Slowest relaxation of a stirred mixture of 3 species

N particles react by
2A ⇌ A + C, k = 4 forward, 6 back
2A ⇌ 2C, k = 4 forward, 9 back
A + B ⇌ 2C, k = 4 forward, 3 back
2B ⇌ B + C, k = 4 forward, 2 back
B + C ⇌ 2C, k = 2 forward, 1 back
at rates k·nn′/N, or k·n(n − 1)/N for like reactants. Bound the master equation's least nonzero decay rate Δ, over all compositions, as N → ∞.

All bounds are rounded outwards (lower ones down, upper ones up). The percentage width comes from the printed bounds.

Write dp/dt = −Hp/N. Detailed balance holds at A:B:C = 3:1:2, so H is similar to a sum of positive terms hᵢⱼ, one for each pair of particles. Two particles: H = [[16,0,−6,0,0,−18], [0,4,0,0,0,−6], [−8,0,6,0,0,0], [0,0,0,8,−2,0], [0,0,0,−8,4,−2], [−8,−4,0,0,−2,26]] on AA,AB,AC,BB,BC,CC. So a pair term has norm at most 35.136.

Upper bounds. The fractions obey a′ = −12a² − 4ab + 6ac + 21c², b′ = −4ab − 4b² + 4c², c′ = 12a² + 8ab − 6ac + 4b² − 25c². Near an equilibrium, linear observables are eigenfunctions up to an error of order 1/√N, so each nonzero eigenvalue x of the linearized dynamics is at least Δ. Its matrix is minus the Jacobian. For example, by composition A:B:C,
3:1:2 has [[32,6,−51], [2,10,−8], [−34,−16,59]]/3, x(3x² − 101x + 308) = 0, so Δ ≤ (101 − √6505)/6 ≤ 3.3911.

Lower bounds. H² sums products of pair terms that coincide (≥ 0), share one particle (T) or are disjoint (R ≥ 0). If T + tR ≥ κH for n particles and some fixed t, averaging over the n-subsets of N particles gives T + tR(n − 3)/(N − 3) ≥ κH(N − 2)/(n − 2). For large N the left side is at most H², so Δ ≥ κ/(n − 2). For n = 3, κ is the least generalized eigenvalue away from the zero mode. On the class of connected states on which H acts:
AAA,AAB,AAC,ABB,ABC,ACC,BBB,BBC,BCC,CCC: H = [[48,0,−12,0,0,−18,0,0,0,0], [0,24,0,0,−6,−6,0,0,−18,0], [−24,0,28,0,0,−12,0,0,0,−54], [0,0,0,16,−2,0,0,0,−6,0], [0,−8,0,−8,14,−2,0,0,0,−18], [−24,−8,−8,0,−2,38,0,0,0,0], [0,0,0,0,0,0,24,−4,0,0], [0,0,0,0,0,0,−24,16,−6,0], [0,−8,0,−8,0,0,0,−12,34,−6], [0,0,−8,0,−4,0,0,0,−4,78]], T = [[1680,0,−504,0,0,−648,0,0,0,648], [0,288,48,48,−96,−180,0,144,−288,216], [−1008,96,984,0,168,−240,0,0,144,−3456], [0,16,0,160,−36,0,0,48,−120,72], [0,−128,112,−144,176,4,0,0,96,−1116], [−864,−240,−160,0,4,1008,0,0,144,36], [0,0,0,0,0,0,432,−112,20,0], [0,32,0,32,0,0,−672,272,−192,24], [0,−128,32,−160,32,48,240,−384,524,−492], [192,64,−512,64,−248,8,0,32,−328,4068]], κ = −2.580
That proves nothing.

Lower bounds on Δ as n grows. Knabe's version uses only the n-particle gap ε and the pair term's norm, and the other columns are κ/(n − 2):
n | largest matrix | gap ε of H ≥ | Knabe (ε − 35.136)/(n − 2) | t = 0 | t = 1 | t = 100 | seconds
3 | 10 | 6.003 | none | fails (≈ −2.6) | fails (≈ −2.6) | fails (≈ −2.6) | 0.01
4 | 15 | 9.725 | none | 0.150 | 1.00 | 3.20 | 0.02
5 | 21 | 13.18 | none | 1.42 | 2.03 | 3.323 | 0.02
7 | 36 | 20 | none | 2.33 | 2.65 | 3.359 | 0.03
10 | 66 | 30.2 | none | 2.73 | 2.95 | 3.373 | 0.04
15 | 136 | 47.17 | 0.925 | 2.98 | 3.12 | 3.380 | 0.09
25 | 351 | 81.08 | 1.99 | 3.15 | 3.24 | 3.3854 | 0.6

So 3.3854 ≤ Δ ≤ 3.3911, a width of 0.17% of the upper bound. A worst state (uncertified) at n = 25, t = 100 has mean composition 49:19:32%, against 50:17:33% for the best equilibrium above.